Ten strictly correlated electrons in a Gaussian dot

In the continuous plane, ten electrons have a density ρ ∝ exp(−r²). Pairs at distance d repel with w = exp(−d/2)/d. V is the least mean repulsion of any plan, a joint distribution of the 10 positions with density ρ.

Bounds on V are rounded outwards (lower ones down, upper ones up), and percentages come from the printed numbers unless stated otherwise.

A first bound uses only ∫r²ρ = 10·1 = 10. As Σ_{i<j} d² = 10Σ|r_i|² − |Σr_i|², the mean d² of the 45 pairs is at most (2/9)·10 ≈ 2.22, and since w is falling and convex in d², V is at least 45 times w at that d²: V ≥ 14.3.

Upper bounds. The mean number N(r) within r is 1, 2, … at r = 0.325, 0.472, 0.597, 0.715, 0.833, 0.957, 1.10, 1.27, 1.52. Cut ρ into 2000 thin annuli of equal weight, deal them into 200 equally likely configurations, optimize each one's angles and rotate it at random. Placing electrons at N(r) = t, 1 + t, 2 + t, … for 0 < t < 1 gives V ≤ 23.4175, the zigzag t, 2 − t, 2 + t, 4 − t, 4 + t, … gives 23.2875, and annealing the deal gives 23.2393 (14 s).

Lower bounds. Suppose w ≥ g = u(r) + u(r′) + Σ_{l≤L} K_l(r, r′) cos lθ at all radii and mutual angles θ, where each kernel K_l is positive semidefinite. Summed over all pairs and self-pairs, its term is a sum of squared multipole moments, which average at least those of ρ (zero for l > 0). So V ≥ 9∫ρu + ½∬ρρK₀ − ½Σ∫ρK_l(r, r). A semidefinite program finds g in 18 radial splines, and interval arithmetic checks it everywhere, lowering it slightly where needed. Gaps to the best plan are relative to its repulsion:
L | unknowns | V ≥ | gap | time | g at r = r′ = 0.83
0 | 171 | 14.0757 | 39% | 3 s | 0.263
1 | 342 | 20.2068 | 13% | 5 s | 0.468 + 0.297 cos θ
2 | 513 | 22.3301 | 3.9% | 5 s | 0.597 + 0.478 cos θ + 0.143 cos 2θ
3 | 684 | 23.0343 | 0.88% | 7 s | 0.681 + 0.605 cos θ + 0.234 cos 2θ + 0.071 cos 3θ
4 | 855 | 23.1984 | 0.18% | 6 s | 0.726 + 0.672 cos θ + 0.290 cos 2θ + 0.108 cos 3θ + 0.028 cos 4θ
6 | 1197 | 23.2105 | 0.12% | 10 s | 0.742 + 0.698 cos θ + 0.310 cos 2θ + 0.124 cos 3θ + 0.039 cos 4θ + 0.007 cos 5θ
8 | 1539 | 23.2117 | 0.12% | 15 s | 0.741 + 0.697 cos θ + 0.309 cos 2θ + 0.124 cos 3θ + 0.039 cos 4θ + 0.007 cos 5θ + 0.001 cos 8θ
Terms of g under 0.0005 in size are left out.

So 23.2117 ≤ V ≤ 23.2393. What follows is uncertified. In the best plan, multipole fluctuations account for 3% of the unrounded gap (l = 0), 14% (l = 1), 17% (l = 2), 6% (l = 3), 2% (l = 4) and 3% (l = 5). The rest is any other l, w − g on the plan's pairs, and discretization.

The bound's derivative approximates the Kantorovich potential v = δV/δρ; a trap −v would balance the repulsion. The last three columns are averages over the best plan, for an electron at r and for the count within r:
r | N(r) | ρ | v − v(2) | outward force | distance to nearest neighbour | count's variance
0.14 | 0.19 | 3.1 | 6.82 | 1.3 | 0.62 | 0.16
0.25 | 0.61 | 3.0 | 6.57 | 2.5 | 0.62 | 0.24
0.41 | 1.55 | 2.7 | 6.01 | 4.0 | 0.61 | 0.25
0.54 | 2.53 | 2.4 | 5.43 | 4.7 | 0.63 | 0.36
0.66 | 3.53 | 2.1 | 4.82 | 5.2 | 0.64 | 0.25
0.77 | 4.47 | 1.8 | 4.23 | 5.5 | 0.66 | 0.59
0.89 | 5.47 | 1.4 | 3.59 | 5.2 | 0.70 | 0.41
1 | 6.32 | 1.2 | 3.04 | 4.9 | 0.73 | 0.30
1.2 | 7.63 | 0.75 | 2.15 | 4.0 | 0.84 | 0.42
1.4 | 8.59 | 0.45 | 1.42 | 3.3 | 0.93 | 0.24
1.7 | 9.44 | 0.18 | 0.589 | 2.3 | 1.1 | 0.25
2 | 9.82 | 0.058 | 0 | 1.7 | 1.3 | 0.15

How closely the rounded series for g follow w at r = r′ = 0.83 (rounded and not yet lowered, they can slightly exceed it):
θ | w | L = 1 | L = 2 | L = 4 | L = 8
15° | 4.141 | 0.755 | 1.183 | 1.717 | 1.790
30° | 1.878 | 0.725 | 1.082 | 1.439 | 1.473
45° | 1.146 | 0.678 | 0.935 | 1.097 | 1.103
60° | 0.796 | 0.617 | 0.765 | 0.795 | 0.795
75° | 0.597 | 0.545 | 0.597 | 0.586 | 0.592
90° | 0.474 | 0.468 | 0.454 | 0.464 | 0.472
105° | 0.393 | 0.391 | 0.349 | 0.391 | 0.393
120° | 0.339 | 0.320 | 0.287 | 0.339 | 0.339
150° | 0.280 | 0.211 | 0.255 | 0.275 | 0.278
180° | 0.263 | 0.171 | 0.262 | 0.264 | 0.262

Each program's dual is a relaxed pair distribution. In any plan 10 + 2⟨Σ_{i<j} cos lθ⟩ is a mean square, but these distributions need to keep it nonnegative only for l ≤ L:
l | L = 1 | L = 2 | L = 4 | L = 8 | plan
1 | 0.5 | 0.1 | 0.3 | 0.3 | 0.3
2 | −74 | 1.7 | 0.3 | 0.3 | 0.2
3 | 35 | −63 | 4 | 3 | 1.8
4 | 82 | 44 | 5 | 5 | 5
5 | −27 | 12 | −14 | 1.1 | 2.5
6 | −44 | 57 | 58 | 31 | 36

Some of the plan's configurations, as radii and angles from the outermost, with their repulsion before rounding:
1.5 at 0°, 1.4 at 137°, 1.2 at 282°, 1.2 at 211°, 0.74 at 38°, 0.73 at 96°, 0.63 at 327°, 0.58 at 167°, 0.52 at 249°, 0.10 at 56°: repulsion 23.3
1.7 at 0°, 1.4 at 148°, 1.2 at 285°, 1.1 at 219°, 0.84 at 44°, 0.77 at 102°, 0.65 at 336°, 0.54 at 171°, 0.44 at 258°, 0.18 at 57°: repulsion 23.4
1.8 at 0°, 1.4 at 157°, 1.2 at 287°, 1.0 at 223°, 0.91 at 48°, 0.79 at 106°, 0.67 at 342°, 0.50 at 173°, 0.41 at 266°, 0.23 at 56°: repulsion 23.3
2.0 at 0°, 1.3 at 166°, 1.1 at 291°, 0.97 at 53°, 0.94 at 229°, 0.82 at 112°, 0.69 at 349°, 0.47 at 175°, 0.38 at 275°, 0.27 at 60°: repulsion 23.2
1.6 at 0°, 1.6 at 180°, 0.96 at 301°, 0.96 at 59°, 0.95 at 239°, 0.95 at 121°, 0.59 at 0°, 0.57 at 180°, 0.31 at 271°, 0.30 at 89°: repulsion 23.4